Effective mass along ∇z from the ground state's density, in a tetragonal lattice with space group P4/nnc

In the infinite continuum, H = −∇² + (∇²√ρ)/√ρ has ground state √ρ, where

ρ = 1 − 0.08 C₁ + 0.1 C₂ + 0.35 C₃
C₁ = sin x sin z + sin y sin z
C₂ = sin x sin y
C₃ = sin 2x cos y sin 2z − cos x sin 2y sin 2z

The coordinates are the phases of the reciprocal basis vectors, in which ∇² = ∂x² + ∂y² + 0.75∂z². For small k along ∇z the lowest band is φ|k|². Bound φ = m/m*, which is also a mean-field condensate's superfluid fraction at this density.

Bounds are rounded outwards (lower ones down, upper ones up). Percentages come from the printed numbers.

For periodic u, the state √ρ exp(iκ(z + u)) has energy κ²J, where J = ⟨ρ|∇(z + u)|²⟩ is a mean over the cell. The best u is exact to order κ², so φ = min J/0.75. Subdividing the cell proves 0.42 ≤ ρ ≤ 1.51, so φ ≥ 0.42. By Cauchy–Schwarz, any conserved current also gives a lower bound. A uniform one gives φ ≥ 1/⟨1/ρ⟩ ≥ 0.95, and straight streamlines (Leggett) the mean of each line's harmonic mean, φ ≥ 0.96. At fixed z, ρ averages to 1, so no u(z) improves on φ ≤ 1.

Any u has a residual r = ∇·ρ∇(z + u), and correcting it would lower J by exactly ⟨r (−∇·ρ∇)⁻¹ r⟩. Replacing ρ there by its extremes puts the minimum between J − R/0.42 and J − R/1.51, where R = ⟨r (−∇²)⁻¹ r⟩. These 16 waves are needed, with −∇²f = tf:

wave | t | mean square
f₁ = sin x cos z + sin y cos z | 1.75 | 1/2
f₂ = sin 2x cos y cos 2z − cos x sin 2y cos 2z | 8 | 1/4
f₃ = sin 2z | 3 | 1/2
f₄ = sin x sin y sin 2z | 5 | 1/8
f₅ = cos 2x sin y cos z + sin x cos 2y cos z | 5.75 | 1/4
f₆ = cos 2x sin 2z + cos 2y sin 2z | 7 | 1/2
f₇ = cos 3x cos y sin z − cos x cos 3y sin z | 10.75 | 1/4
f₈ = sin 4z | 12 | 1/2
f₉ = sin x sin y sin 4z | 14 | 1/8
f₁₀ = cos 3x sin 2y cos 2z − sin 2x cos 3y cos 2z | 16 | 1/4
f₁₁ = cos 2x sin 4z + cos 2y sin 4z | 16 | 1/2
f₁₂ = cos 3x cos y sin 3z − cos x cos 3y sin 3z | 16.75 | 1/4
f₁₃ = sin 3x sin y sin 4z + sin x sin 3y sin 4z | 22 | 1/4
f₁₄ = cos 4x sin 4z + cos 4y sin 4z | 28 | 1/2
f₁₅ = sin 3x sin 3y sin 4z | 30 | 1/8
f₁₆ = cos 4x cos 2y sin 4z + cos 2x cos 4y sin 4z | 32 | 1/4

∇z·∇C₁ = 0.75 f₁, ∇z·∇C₂ = 0 and ∇z·∇C₃ = 1.5 f₂. So u = 0 has r = −0.06 f₁ + 0.525 f₂ and R = 0.06²×(1/2)/1.75 + 0.525²×(1/4)/8 ≈ 0.009642, giving 0.969 ≤ φ ≤ 0.992. Next vary u in f₁ and f₂.

−∇·(C₁∇f₁) = (3/4) f₃ + (5/2) f₄ − (7/8) f₆
−∇·(C₂∇f₁) = (3/8) f₁ − (11/8) f₅
−∇·(C₃∇f₁) = −(9/16) f₇ − (21/16) f₁₂
−∇·(C₁∇f₂) = (17/8) f₇ − (23/8) f₁₂
−∇·(C₂∇f₂) = −(7/4) f₂ − (11/4) f₁₀
−∇·(C₃∇f₂) = (3/2) f₈ − (7/4) f₉ + f₁₁ − (11/4) f₁₃ − (7/4) f₁₄ − (15/4) f₁₅ − 2 f₁₆

With coefficients c₁ and c₂, J = 0.75 + 0.06 c₁ − 0.2625 c₂ + 0.89375 c₁² + 1.95625 c₂². Near its minimum, u = −0.034 f₁ + 0.067 f₂ has J ≈ 0.740187 and
r = 0.000775 f₁ + 0.000725 f₂ − 0.00204 f₃ − 0.0068 f₄ − 0.004675 f₅ + 0.00238 f₆ + 0.00469625 f₇ − 0.035175 f₈ + 0.0410375 f₉ + 0.018425 f₁₀ − 0.02345 f₁₁ − 0.03102875 f₁₂ + 0.0644875 f₁₃ + 0.0410375 f₁₄ + 0.0879375 f₁₅ + 0.0469 f₁₆.
Then R ≈ 0.000234 (its largest parts being 22% from f₈, 20% from f₁₃ and 14% from f₁₅), so 0.98617 ≤ φ ≤ 0.98671. The best u has the symmetry of ∇z·∇ρ, and all such waves up to a cutoff give:

symmetrized waves in u | J/0.75 ≤ | φ ≥ | φ ≤ | width/(1 − φ) | time
8 with t ≤ 8 | 0.98692 | 0.98617 | 0.98671 | 4.0% | 1 ms
18 with t ≤ 15.75 | 0.98682 | 0.98628 | 0.98668 | 3.0% | 1 ms
41 with t ≤ 26.75 | 0.98671 | 0.98641 | 0.98663 | 1.6% | 1 ms
91 with t ≤ 44.75 | 0.9865687 | 0.9865596 | 0.9865662 | 0.049% | 11 ms
201 with t ≤ 76.75 | 0.98656422 | 0.98656378 | 0.98656410 | 0.0024% | 11 ms

So 1.01361888 ≤ m*/m ≤ 1.01361922. Second order in ρ − 1 gives 1 − 0.009642/0.75, which is provably too high, by about 4.3% of 1 − φ. Along ∇x, φ lies in [0.9877, 0.9878], so that direction is lighter.

Changing the modulation gives:

ρ | second order | certified φ
1 − 0.04 C₁ + 0.05 C₂ + 0.175 C₃ | 0.9968 | [0.9967, 0.9968]
1 + 0.1 C₂ + 0.35 C₃ | 0.9885 | [0.9879, 0.9880]
1 − 0.08 C₁ + 0.35 C₃ | 0.9871 | [0.9868, 0.9869]
1 − 0.08 C₁ + 0.1 C₂ | 0.9986 | [0.9986, 0.9987]